Ising model on the ABC-stacked triangular lattice, with J₁, J₂, J₅ and J₆

The infinite ABC-stacked triangular lattice consists of the integer points (x, y, z) with x − y ≡ z mod 3, with metric R² = x² + xy + y² + 4z². Each site has a spin σ = ±1, and H = Σ J σᵢσⱼ, counting each pair once, with couplings labelled by symmetry class.

class | R² | example | pairs per site
1 | 3 | (0,0,0) to (1,1,0) | 3
2 | 5 | (0,0,0) to (1,0,1) | 3
5 | 11 | (0,0,0) to (2,1,1) | 6
6 | 12 | (0,0,0) to (2,2,0) | 3

Bound the ground-state energy per site, E₀, for (J₁, J₂, J₅, J₆) = (−12, −7, 4, 6), (3, 2, 1, 1), (3, 1, −1, −1), (−3, 2, −1, 2) and (3, 1, −1, 1).

With spatial averages C = ⟨σᵢσⱼ⟩, the energy per site is E = 3J₁C₁ + 3J₂C₂ + 6J₅C₅ + 3J₆C₆. An inequality that holds in every state of a small cluster can be averaged over all the cluster's symmetry images. That makes it a linear constraint on these moments in any configuration, periodic or not. Below, a, b, c, … are the values on a cluster's sites, in order, and brackets give the classes of their pairs. Each step adds a constraint that the last optimum violates, and minimizes E again. The steps were picked from a wider search, with the final certificate known.

For (−12, −7, 4, 6), E = −36C₁ − 21C₂ + 24C₅ + 18C₆. Term by term, E ≥ −99 at the moments (C₁, C₂, C₅, C₆) = (1, 1, −1, −1).
On the triangle a (0,0,0), b (1,1,0), c (0,−1,1) [ab in class 1; ac in 2; bc in 5], ⟨(b+c−a)²⟩ = 3 − 2C₁ − 2C₂ + 2C₅ ≥ 1, as the sum is odd, so L₁ = 1 − C₁ − C₂ + C₅ ≥ 0. It was −2 at the last optimum; now linear programming gives E ≥ −57 at (1, −1, −1, −1).
On the straight row a (0,0,0), b (1,1,0), c (2,2,0) [ab, bc in 1; ac in 6], (a−b+c)² ≥ 1 gives L₂ = 1 − 2C₁ + C₆ ≥ 0. It was −2; now E ≥ −42 at (0, 0, −1, −1).
On (4,−2,0), (0,0,0), (2,2,0) [all pairs in class 6], (a+b+c)² ≥ 1 gives L₃ = 1 + 3C₆ ≥ 0. It was −2; now E ≥ −35 at (1/3, −1/3, −1, −1/3).
On (−2,1,0), (0,3,0), (1,0,1) [ac, bc in 5; ab in 6], (a+b+c)² ≥ 1 gives L₄ = 1 + 2C₅ + C₆ ≥ 0. It was −4/3; now E ≥ −33 at (1/3, 1/3, −1/3, −1/3).
The certificate is E + 33 = 21L₁ + (15/2)L₂ + 3L₃ + (3/2)L₄, in which no term is negative. From above, a search of periodic cells suggests σ = −1 only where 2x + y + 2z ≡ 0, 1 mod 4 (4-site cell). Per cell 4 of 12, 4 of 12, 16 of 24 and 8 of 12 pairs are antiparallel, which matches the optimum, so E₀ = −33.
Relative to the ordering energy (a uniformly random configuration’s energy minus this one’s), 33, the gap went 200%, 73%, 27%, 6.1%, 0, and dropping one constraint reopens it to 91% (L₁), 30% (L₂), 18% (L₃) or 6.1% (L₄). For general couplings the multipliers are −3J₂ on L₁, (3J₂ − 3J₁)/2 on L₂, (J₁ − 2J₂ − 2J₅ + 2J₆)/2 on L₃ and (3J₂ + 6J₅)/2 on L₄. Varying J₅ alone, the proof holds for 7/2 ≤ J₅ ≤ 7. Below 7/2 the structure is beaten by σ = −1 only where x + 2y − z ≡ 0, 1 mod 4 (4-site cell), with moments (1/3, 2/3, 0, −1/3). Above 7 it is beaten by σ = −1 only where z ≡ 0 mod 2 (2-site cell), with moments (1, −1, −1, 1).

For (3, 2, 1, 1), E = 9C₁ + 6C₂ + 6C₅ + 3C₆. With L₁ to L₄, E ≥ −18 at (−1, −1, −1, 1).
On (2,−1,0), (0,0,0), (1,1,0) [all pairs in class 1], (a+b+c)² ≥ 1 gives L₅ = 1 + 3C₁ ≥ 0. It was −2; now E ≥ −12 at (−1/3, −1, −1, 1).
On (0,0,0), (−1,2,0), (2,1,1) [ab in 1; ac, bc in 5], (a+b+c)² ≥ 1 gives L₆ = 1 + C₁ + 2C₅ ≥ 0. It was −4/3, but (−1/3, −1, −1/3, −1/3) still reaches −12.
On (0,0,0), (1,1,0), (1,0,1) [ab in 1; ac, bc in 2], (a+b+c)² ≥ 1 gives L₇ = 1 + C₁ + 2C₂ ≥ 0. It was −4/3; now E ≥ −8 at (−1/3, −1/3, −1/3, −1/3).
On a (0,0,0), b (1,1,0), c (−1,2,0), d (0,−1,1), e (2,1,1) [ab, ac, bc in 1; ad, be in 2; ae, bd, cd, ce in 5; de in 6], ⟨(a+b+c+d+e)²⟩ = 5 + 6C₁ + 4C₂ + 8C₅ + 2C₆ ≥ 1, so L₈ = 2 + 3C₁ + 2C₂ + 4C₅ + C₆ ≥ 0. It was −4/3; now E ≥ −6 at (−1/3, −1/3, 0, −1/3).
On a (0,0,0), b (1,1,0), c (0,−1,1), d (1,0,1), e (2,1,1) [ab, cd, de in 1; ac, ad, bd, be in 2; ae, bc in 5; ce in 6], ⟨(a+b+c+d+e)²⟩ = 5 + 6C₁ + 8C₂ + 4C₅ + 2C₆ ≥ 1, so L₉ = 2 + 3C₁ + 4C₂ + 2C₅ + C₆ ≥ 0. It was −2/3; now E ≥ −16/3 at (−1/3, −1/9, −1/9, −1/3).
The certificate is E + 16/3 = (1/3)L₃ + L₅ + L₈ + L₉. Take σ = −1 only where 2x + z ≡ 0, 1, 2 mod 6 (6-site cell). Per cell 12 of 18, 10 of 18, 20 of 36 and 12 of 18 pairs are antiparallel, which matches the optimum, so E₀ = −16/3.
Relative to the ordering energy, 16/3, the gap went 238%, 125%, 125%, 50%, 13%, 0, and dropping one constraint reopens it to 13% (L₃), 38% (L₅), 13% (L₈) or 13% (L₉). For general couplings the multipliers are (6J₆ − J₂ − 2J₅)/6 on L₃, (2J₁ − J₂ − 2J₅)/2 on L₅, (4J₅ − J₂)/2 on L₈ and J₂ − J₅ on L₉. Varying J₂ alone, the proof holds for 1 ≤ J₂ ≤ 4. Below 1 the structure is beaten by σ = −1 only where y ≡ 0, 1 mod 4 (4-site cell), with moments (−1/3, 1/3, −1/3, −1/3). Above 4 it is beaten by σ = −1 only where z ≡ 0 mod 2 (2-site cell), with moments (1, −1, −1, 1).

For (3, 1, −1, −1), E = 9C₁ + 3C₂ − 6C₅ − 3C₆. With L₁ to L₉, E ≥ −13 at (−1/3, −1/3, 1, 1).
On (0,0,0), (2,2,0), (1,0,1) [ac in 2; bc in 5; ab in 6], (a−b+c)² ≥ 1 gives L₁₀ = 1 + C₂ − C₅ − C₆ ≥ 0. It was −4/3; now E ≥ −9 at (−1/3, −1/3, 1, −1/3).
On the sites of L₆, (a+b−c)² ≥ 1 gives L₁₁ = 1 + C₁ − 2C₅ ≥ 0. It was −4/3; now E ≥ −7 at (−1/3, −1/3, 1/3, 1/3).
The certificate is E + 7 = (5/2)L₅ + 3L₁₀ + (3/2)L₁₁. Take σ = −1 only where x + z ≡ 0 mod 2 (2-site cell). Per cell 4 of 6, 2 of 6, 4 of 12 and 0 of 6 pairs are antiparallel, and the moments are (−1/3, 1/3, 1/3, 1), so E₀ = −7.
Relative to the ordering energy, 7, the gap went 86%, 29%, 0, and dropping one constraint reopens it to 71% (L₅), 29% (L₁₀) or 29% (L₁₁). The simpler choice of σ = +1 everywhere has moments (1, 1, 1, 1), so the certificate's nonzero term is L₅ = 4, and it lies (5/2)·4 = 10 above the lower bound.

For (−3, 2, −1, 2), E = −9C₁ + 6C₂ − 6C₅ + 6C₆. With L₁ to L₁₁, E ≥ −13 at (1/3, −2/3, 2/3, −1/3).
On the sites of L₁, (a−b+c)² ≥ 1 gives L₁₂ = 1 − C₁ + C₂ − C₅ ≥ 0. It was −2/3; now E ≥ −9 at (1/3, −2/3, 0, −1/3).
The certificate is E + 9 = (3/2)L₂ + (3/2)L₃ + 6L₁₂. Take σ = −1 only where x − y ≡ 0, 1 mod 4 (4-site cell). Per cell 4 of 12, 8 of 12, 8 of 24 and 8 of 12 pairs are antiparallel, and the moments are (1/3, −1/3, 1/3, −1/3), so E₀ = −9.
Relative to the ordering energy, 9, the gap went 44%, 0, and dropping one constraint reopens it to 22% (L₂), 33% (L₃) or 44% (L₁₂). The simpler choice of σ = −1 only where z ≡ 0 mod 2 (2-site cell) has moments (1, −1, −1, 1), so the certificate's nonzero term is L₃ = 4, and it lies (3/2)·4 = 6 above the lower bound.

For (3, 1, −1, 1), E = 9C₁ + 3C₂ − 6C₅ + 3C₆. With L₁ to L₁₂, E ≥ −7 at (−1/3, −1/3, 1/3, −1/3).
The certificate is E + 7 = L₃ + (3/2)L₅ + (3/2)L₇ + 3L₁₁. Take σ = −1 only where y + 2z ≡ 0, 1 mod 4 (4-site cell). Per cell 8 of 12, 8 of 12, 8 of 24 and 8 of 12 pairs are antiparallel, which matches the optimum, so E₀ = −7.
Relative to the ordering energy, 7, dropping one constraint reopens the gap to 21% (L₃), 19% (L₅) or 57% (L₁₁). Dropping just L₇ costs nothing. As C₅ = 1/3 + (1/6)L₅ − (1/2)L₁₁, any configuration within ε of E₀ has 1/3 − (1/6)ε ≤ C₅ ≤ 1/3 + (1/9)ε.

The searches whose results were kept took 0.6 s.